Local energies of the spin-1 XYZ J₁–J₂ chain with a field along x

Each site n ∈ ℤ has a spin Sₙ of length 1 (ħ = 1), and

H = Σₙ [SˣₙSˣₙ₊₁ + 0.5 SʸₙSʸₙ₊₁ + 0.2 SᶻₙSᶻₙ₊₁ + 0.75 SˣₙSˣₙ₊₂ + 0.375 SʸₙSʸₙ₊₂ + 0.15 SᶻₙSᶻₙ₊₂ − 2 Sˣₙ].

Bound the ground-state energy per site, e, by Barta's inequality with Jastrow functions.

Bounds are rounded outwards (lower ones down, upper ones up). Gaps come from the printed bounds.

No pattern of turns by π about z, repeating every one or two sites, makes all off-diagonal elements negative. So replace each by minus its size, which gives an energy e′ ≤ e. The gaps below include e − e′. The ground state is then nonnegative, so for any ψ > 0, e′ is an average of the local energy Hψ/ψ per site over configurations, and at least its minimum. For spins of length s and z component m, put ψ = φ Π √binomial(2s, s + m). A step from m to m ± 1 then contributes s ∓ m in place of a square root. In patterns, +, 0 and − are m = 1, 0 and −1.

For φ = 1 the local energy is −2.525 on the repeated pattern +, −3.75 on 0, −3.4875 on +0, −3.925 on +−, −499/120 on ++−, −4.0125 on ++0− and −4.275 on ++−−, and a search of all patterns finds nothing lower than −4.275.

For φ = Πₙ u^(SᶻₙSᶻₙ₊₁) v^(SᶻₙSᶻₙ₊₂), lowering Sᶻₙ and lowering Sᶻₙ₊₁ multiplies φ by u^(−Sᶻₙ₋₁ − Sᶻₙ − Sᶻₙ₊₁ − Sᶻₙ₊₂ + 1) v^(−Sᶻₙ₋₂ − Sᶻₙ₋₁ − Sᶻₙ₊₂ − Sᶻₙ₊₃); lowering Sᶻₙ and raising Sᶻₙ₊₁, by u^(−Sᶻₙ₋₁ + Sᶻₙ − Sᶻₙ₊₁ + Sᶻₙ₊₂ − 1) v^(−Sᶻₙ₋₂ + Sᶻₙ₋₁ − Sᶻₙ₊₂ + Sᶻₙ₊₃); lowering Sᶻₙ and lowering Sᶻₙ₊₂, by u^(−Sᶻₙ₋₁ − 2Sᶻₙ₊₁ − Sᶻₙ₊₃) v^(−Sᶻₙ₋₂ − Sᶻₙ − Sᶻₙ₊₂ − Sᶻₙ₊₄ + 1); lowering Sᶻₙ and raising Sᶻₙ₊₂, by u^(−Sᶻₙ₋₁ + Sᶻₙ₊₃) v^(−Sᶻₙ₋₂ + Sᶻₙ − Sᶻₙ₊₂ + Sᶻₙ₊₄ − 1); lowering Sᶻₙ, by u^(−Sᶻₙ₋₁ − Sᶻₙ₊₁) v^(−Sᶻₙ₋₂ − Sᶻₙ₊₂) (with the values before the move).

pattern | local energy | at u = 14/15, v = 19/20
+ | 0.35 − 0.375u⁻⁴v⁻³ − 0.5u⁻³v⁻⁴ − 2u⁻²v⁻² | −3.5254
0 | −2 − 0.75u⁻¹ − 0.5625v⁻¹ − 0.1875v − 0.25u | −3.8071
+0 | 0.075 − (3/64)(u⁻⁴v + u⁴v) − 0.5(u⁻² + u²) − 0.25u⁻¹v⁻² − 0.1875v⁻³ − v⁻² − 0.28125v⁻¹ − 0.75uv⁻² | −3.7222
+− | −0.05 − 2u²v⁻² − 1.5u³v⁻⁴ − 0.375u⁴v⁻³ | −3.80963
++−−0 | −0.675 − 0.3u⁻²v² − 0.225u⁻²v³ − 1.55u⁻¹v² − 0.8v − 0.175v² − 0.2v³ | −3.7955
++0−−0 | −0.65 − 0.875u⁻²v − 0.375u⁻¹ − (4/3)u⁻¹v − (7/24)u⁻¹v² − (1/6)v | −3.8035

Each piece of the local energy depends on at most seven consecutive spins, so a configuration is a path through overlapping words, and the lowest is a cycle. The table shows a few, including the lowest from a search of them all, the pattern +−, so e ≥ −3.8097.

A matrix-product state of bond dimension 32 gives e ≤ −1.294. Each row below optimizes one factor for every product of z components of its type and of even degree. The factors printed above were simplified, so a row of the same type can do better. A gap is the distance to −1.294 as a fraction of |e| ≈ 1.294.

products | factors | e ≥ | gap | some lowest patterns | time
one site | 1 | −4.043 | 212% | 0, +−0 | 0.02 s
pairs, distance ≤ 1 | 2 | −4.013 | 210% | 0, +0−, +−0 | 0.01 s
pairs, distance ≤ 2 | 3 | −3.805 | 194% | 0, +−, ++−−0 | 0.06 s
pairs, distance ≤ 3 | 4 | −3.790 | 193% | 0, +−0, +++0−−− | 0.4 s
degree ≤ 4, distance ≤ 2 | 8 | −3.803 | 194% | 0, +−, ++−−0 | 0.09 s
degree ≤ 4, distance ≤ 3 | 17 | −3.787 | 193% | 0, +−0, +000−0 | 1 s

So local energies and that state give −3.787 ≤ e ≤ −1.294. The lower bound comes from the optimized factors of the row “degree ≤ 4, distance ≤ 3”, by a separate certificate that is not printed. For comparison, locally translation-invariant density matrices on four spins give e ≥ −1.306 (0.2 s), a gap of 0.012, which is 208 times narrower than the 2.493 of local energies. Altogether, with those density matrices, −1.306 ≤ e ≤ −1.294.